Effective mass along ∇x from the ground state's density, in a simple cubic lattice with space group P4₁32

In the infinite continuum, H = −∇² + (∇²√ρ)/√ρ has ground state √ρ, where

ρ = 1 + 0.06 C₁ + 0.1 C₂
C₁ = sin(x + y) + sin(x − y) + cyclic
C₂ = sin 2x sin y − sin 2x cos z + cyclic

For small k along ∇x the lowest band is φ|k|². Bound φ = m/m*, which is also a mean-field condensate's superfluid fraction at this density. “+ cyclic” adds the two images, under x → y → z → x, of all the terms before it in its sum.

Bounds are rounded outwards (lower ones down, upper ones up). Percentages come from the printed numbers.

For periodic u, the state √ρ exp(iκ(x + u)) has energy κ²J, where J = ⟨ρ|∇(x + u)|²⟩ is a mean over the cell. The best u is exact to order κ², so φ = min J. Subdividing the cell proves 0.39 ≤ ρ ≤ 1.26, so φ ≥ 0.39. By Cauchy–Schwarz, any conserved current also gives a lower bound. A uniform one gives φ ≥ 1/⟨1/ρ⟩ ≥ 0.96, and straight streamlines (Leggett) the mean of each line's harmonic mean, φ ≥ 0.97. At fixed x, ρ averages to 1, so no u(x) improves on φ ≤ 1.

Any u has a residual r = ∇·ρ∇(x + u), and correcting it would lower J by exactly ⟨r (−∇·ρ∇)⁻¹ r⟩. Replacing ρ there by its extremes puts the minimum between J − R/0.39 and J − R/1.26, where R = ⟨r (−∇²)⁻¹ r⟩. These 29 waves are needed, with −∇²f = tf:

wave | t | mean square
f₁ = cos x cos y − sin x sin z | 2 | 1/2
f₂ = cos 2x sin y − cos 2x cos z | 5 | 1/2
f₃ = sin x sin 2y + cos x sin 2z | 5 | 1/2
f₄ = sin y + cos z | 1 | 1
f₅ = cos x sin y sin z + sin x cos y cos z | 3 | 1/4
f₆ = cos 2x cos y sin z | 6 | 1/8
f₇ = cos x sin 2y cos z − sin x sin y sin 2z | 6 | 1/4
f₈ = sin 2x cos 2y + sin 2x cos 2z | 8 | 1/2
f₉ = cos 2x cos 2y cos z + cos 2x sin y cos 2z | 9 | 1/4
f₁₀ = sin 2x sin 2y sin z + sin 2x cos y sin 2z | 9 | 1/4
f₁₁ = cos x cos 2y sin 2z − sin x sin 2y cos 2z | 9 | 1/4
f₁₂ = sin 3y − cos 3z | 9 | 1
f₁₃ = cos 3x cos y + sin 3x sin z | 10 | 1/2
f₁₄ = cos x cos 3y + sin x sin 3z | 10 | 1/2
f₁₅ = cos 3x sin y sin z − sin 3x cos y cos z | 11 | 1/4
f₁₆ = cos x sin 3y sin z − sin x cos y cos 3z | 11 | 1/4
f₁₇ = sin x cos 3y cos z − cos x sin y sin 3z | 11 | 1/4
f₁₈ = cos 2x sin 2y sin 2z | 12 | 1/8
f₁₉ = sin 3x sin 2y − cos 3x sin 2z | 13 | 1/2
f₂₀ = cos 2x sin 3y + cos 2x cos 3z | 13 | 1/2
f₂₁ = cos 3x sin 2y cos z + sin 3x sin y sin 2z | 14 | 1/4
f₂₂ = cos 2x cos 3y sin z − cos 2x cos y sin 3z | 14 | 1/4
f₂₃ = sin x sin 3y sin 2z + cos x sin 2y cos 3z | 14 | 1/4
f₂₄ = sin 4x | 16 | 1/2
f₂₅ = sin 4x sin y cos z | 18 | 1/8
f₂₆ = cos 3x cos 3y − sin 3x sin 3z | 18 | 1/2
f₂₇ = sin x cos 4y sin z − cos x cos y cos 4z | 18 | 1/4
f₂₈ = sin 4x cos 2y − sin 4x cos 2z | 20 | 1/2
f₂₉ = sin 2x cos 4y − sin 2x cos 4z | 20 | 1/2

∇x·∇C₁ = 2 f₁ and ∇x·∇C₂ = 2 f₂ + f₃. So u = 0 has r = 0.12 f₁ + 0.2 f₂ + 0.1 f₃ and R = 0.12²×(1/2)/2 + 0.2²×(1/2)/5 + 0.1²×(1/2)/5 ≈ 0.008600, giving 0.9779 ≤ φ ≤ 0.9932. Next vary u in f₁, f₂ and f₃.

−∇·(C₁∇f₁) = 6 f₆ + 3 f₇ + 2 f₈
−∇·(C₂∇f₁) = −(1/4) f₂ − (1/4) f₃ + (1/4) f₄ + (3/2) f₁₀ − (3/2) f₁₁ − (3/4) f₁₂ + 2 f₁₅ + 2 f₁₆ + (5/4) f₁₉ − (5/4) f₂₀
−∇·(C₁∇f₂) = −4 f₂ − 2 f₃ + 3 f₅ − 6 f₉ + 7 f₁₅ + 4 f₁₉
−∇·(C₂∇f₂) = −(1/4) f₁ + 3 f₆ + (3/2) f₇ − (5/4) f₁₃ + (5/4) f₁₄ − 6 f₁₈ + (7/2) f₂₁ − (7/2) f₂₂ + 4 f₂₄ − 9 f₂₅ + (9/4) f₂₆ − (5/2) f₂₈
−∇·(C₁∇f₃) = −2 f₂ + f₄ + 3 f₅ + 6 f₁₀ + 3 f₁₂ − 7 f₁₇ − 4 f₂₀
−∇·(C₂∇f₃) = −(1/4) f₁ − (5/4) f₁₃ − (5/4) f₁₄ − 6 f₁₈ + (7/2) f₂₁ − (7/2) f₂₃ + (9/4) f₂₆ − (9/2) f₂₇ + (5/2) f₂₉

With coefficients c₁, c₂ and c₃, J = 1 − 0.12 c₁ − 0.2 c₂ − 0.1 c₃ + c₁² − 0.025 c₁c₂ − 0.025 c₁c₃ + 2.38 c₂² − 0.12 c₂c₃ + 2.5 c₃². Near its minimum, u = 0.061 f₁ + 0.043 f₂ + 0.021 f₃ has J ≈ 0.990998 and
r = −0.0004 f₁ − 0.000635 f₂ + 0.001685 f₃ − 0.002785 f₄ − 0.01152 f₅ − 0.03486 f₆ − 0.01743 f₇ − 0.00732 f₈ + 0.01548 f₉ − 0.01671 f₁₀ + 0.00915 f₁₁ + 0.000795 f₁₂ + 0.008 f₁₃ − 0.00275 f₁₄ − 0.03026 f₁₅ − 0.0122 f₁₆ + 0.00882 f₁₇ + 0.0384 f₁₈ − 0.017945 f₁₉ + 0.012665 f₂₀ − 0.0224 f₂₁ + 0.01505 f₂₂ + 0.00735 f₂₃ − 0.0172 f₂₄ + 0.0387 f₂₅ − 0.0144 f₂₆ + 0.00945 f₂₇ + 0.01075 f₂₈ − 0.00525 f₂₉.
Then R ≈ 0.000185 (its largest parts being 14% from f₆, 11% from f₁₅ and 8.3% from f₁₈), so 0.99052 ≤ φ ≤ 0.99086. The best u has the symmetry of ∇x·∇ρ, and all such waves up to a cutoff give:

symmetrized waves in u | J ≤ | φ ≥ | φ ≤ | width/(1 − φ) | time
6 with t ≤ 5 | 0.99098 | 0.99055 | 0.99085 | 3.3% | 0.7 ms
14 with t ≤ 9 | 0.99093 | 0.99061 | 0.99083 | 2.4% | 5 ms
31 with t ≤ 16 | 0.990810 | 0.990723 | 0.990783 | 0.65% | 1 ms
72 with t ≤ 26 | 0.9907735 | 0.9907665 | 0.9907714 | 0.053% | 1 ms
161 with t ≤ 45 | 0.99077002 | 0.99076974 | 0.99076994 | 0.0022% | 7 ms

So 1.00931604 ≤ m*/m ≤ 1.00931626. Second order in ρ − 1 gives 1 − 0.008600, which is provably too high, by about 6.8% of 1 − φ.

Changing the modulation gives:

ρ | second order | certified φ
1 + 0.03 C₁ + 0.05 C₂ | 0.99785 | [0.99778, 0.99779]
1 − 0.03 C₁ − 0.05 C₂ | 0.99785 | [0.99788, 0.99789]
1 + 0.1 C₂ | 0.99500 | [0.99493, 0.99494]
1 + 0.06 C₁ | 0.99640 | [0.99638, 0.99639]